Order of two Bloch levels at Γ in a hexagonal lattice with plane group p3m1

A particle in the infinite continuum has H = −∇² + V, with

V = 0.2 C₁ − 0.1 C₂ − 0.1 C₃
C₁ = sin x − sin y − sin(x − y)
C₂ = cos(2x − y) + cos(x − 2y) + cos(x + y)
C₃ = sin 2x − sin 2y − sin(2x − 2y)

The coordinates are the phases bᵢ·r of the cell's reciprocal basis, so ∇² = ∂x² + ∂x∂y + ∂y², with energies in units of ħ²b₁²/2m. Reciprocal vectors G = (h, j) have integer entries, and |G|² = h² + hj + j².

At Bloch vector k = (0, 0), sector A is even under (x, y) → (−x + y, y) and (−y, −x). Sector B is odd under (−x + y, y) and (−y, −x). Bound their lowest levels, E_A and E_B, and Δ = E_B − E_A.

Bounds are rounded outwards (lower ones down, upper ones up), and each term in a sum's upper bound is rounded up. Percentages and bounds on Δ come from the printed numbers.

Term by term V ≥ −(0.2×3 + 0.1×3 + 0.1×3) = −1.2, and subdividing the cell proves V ≥ v = −1.08.

Sector A has symmetrized waves of kinetic energy 0, 1, 1, …, of which four are needed.

function | kinetic energy t | mean square
f₁ = 1 | 0 | 1
f₂ = sin x − sin y − sin(x − y) | 1 | 3/2
f₃ = cos(2x − y) + cos(x − 2y) + cos(x + y) | 3 | 3/2
f₄ = sin 2x − sin 2y − sin(2x − 2y) | 4 | 3/2

C₁f₁ = f₂
C₂f₁ = f₃
C₃f₁ = f₄
Vf₁ = 0.2 f₂ − 0.1 f₃ − 0.1 f₄

So f₁ has energy θ = 0, and squared couplings (after normalization) w₂ = 0.2²×(3/2) = 0.06, w₃ = 0.1²×(3/2) = 0.015 and w₄ = 0.1²×(3/2) = 0.015. W = V − v is nonnegative with mean 1.08 in f₁, so Cauchy–Schwarz gives W ≥ |Wf₁⟩⟨Wf₁|/⟨f₁, Wf₁⟩ (Aronszajn). This rank-one term lifts the lowest level of −∇² + v from −1.08 to at least E, for any E between that and the next level, −0.08, at which Σ w/(t + v − E) ≤ 1.08²/(E + 1.08) − 1.08. At E = −0.27 the left side is 0.06/0.19 + 0.015/2.19 + 0.015/3.19 ≤ 0.316 + 0.007 + 0.005 = 0.328 and the right is at least 0.36, so E_A ≥ −0.27. V averages −0.1 in f₂, so f₁ + u f₂ has energy (0.6 u + 1.35 u²)/(1 + 1.5 u²), and u = −0.21 gives E_A ≤ −0.06.

Sector B starts at t = 3, 7, 7, …, of which four are needed.

function | t | mean square
g₁ = sin(2x − y) − sin(x − 2y) − sin(x + y) | 3 | 3/2
g₂ = cos(3x − 2y) − cos(3x − y) − cos(2x − 3y) + cos(2x + y) + cos(x − 3y) − cos(x + 2y) | 7 | 3
g₃ = sin(4x − 2y) − sin(2x − 4y) − sin(2x + 2y) | 12 | 3/2
g₄ = cos(4x − 3y) − cos(4x − y) − cos(3x − 4y) + cos(3x + y) + cos(x − 4y) − cos(x + 3y) | 13 | 3

C₁g₁ = (1/2) g₂
C₂g₁ = −g₁ + (1/2) g₃
C₃g₁ = (1/2) g₂ + (1/2) g₄
Vg₁ = 0.1 g₁ + 0.05 g₂ − 0.05 g₃ − 0.05 g₄

Here θ = 3 + 0.1 = 3.1, and w₂ = 0.05²×2 = 0.005, w₃ = 0.05² = 0.0025 and w₄ = 0.05²×2 = 0.005. Now W has mean 1.18, and E = 3.0973 lies between 1.92 and 5.92. The sum is 0.005/2.8227 + 0.0025/7.8227 + 0.005/8.8227 ≤ 0.00178 + 0.00032 + 0.00057 = 0.00267, against 1.18²/1.1773 − 1.18 ≥ 0.0027, so E_B ≥ 3.0973. V averages 0.05 in g₂, so g₁ + u g₂ has energy (3.1 + 0.2 u + 14.1 u²)/(1 + 2 u²), and u = −0.013 gives E_B ≤ 3.0988.

So far 3.1573 ≤ Δ ≤ 3.3688, which already puts A lower. Now let P project on a sector's n functions of least kinetic energy, listed above or not. Ritz's upper bound ignores the rest. Schur's lower bound keeps the couplings to them, but lowers V to −1.08 among them. Aronszajn's lowers W = V + 1.08 ≥ 0 to WP(PWP)⁻¹PW, and also bounds the second level, which Temple's inequality needs.

sector | n | Ritz (upper) | Schur | Aronszajn | Temple | (upper − best lower)/splitting | time
A | 1 | 0.00 | −0.30 | −0.27 | no bound | 8.5% | 3 ms
A | 3 | −0.066 | −0.095 | −0.093 | −0.155 | 0.85% | 3 ms
A | 8 | −0.08732 | −0.08744 | −0.08743 | −0.08852 | 0.0035% | 3 ms
A | 19 | −0.08742151 | −0.08742152 | −0.08742152 | −0.08742162 | 3.1×10⁻⁷% | 4 ms
B | 1 | 3.1000 | 3.0973 | 3.0973 | 3.0955 | 0.085% | 3 ms
B | 3 | 3.09874 | 3.09779 | 3.09780 | 3.09668 | 0.030% | 3 ms
B | 8 | 3.09789526 | 3.09789501 | 3.09789501 | 3.09789409 | 7.8×10⁻⁶% | 3 ms

Hence 3.18531652 ≤ Δ ≤ 3.18531678, and A is lower. Among all the levels at this k (uncertified), E_A is band 1 and E_B is band 13.

First-order perturbation theory gives Δ = 3.1. Second order gives 0 − 0.06/1 − 0.015/3 − 0.015/4 ≈ −0.068750 for A, which is provably too high, by about 0.59% of |Δ|. For B it gives 3.1 − 0.005/4 − 0.0025/9 − 0.005/10 ≈ 3.097972, which is provably too high, by about 0.0024% of |Δ|.

Against E_A ≈ −0.0874215, at n = 8 the Ritz value, −0.0873271, is 0.0000944 too high and the Schur bound, −0.0874323, is 0.0000108 too low. The omitted part of the state has mean kinetic energy 9.4 and mean potential −0.1 (uncertified), where the bound assumes −1.08. Giving every omitted function the least of their kinetic energies, 9, makes the Schur bound −0.0874388, which multiplies its error by 1.6. Using the floor −1.2 instead makes the Schur bound −0.0874338, which multiplies its error by 1.1.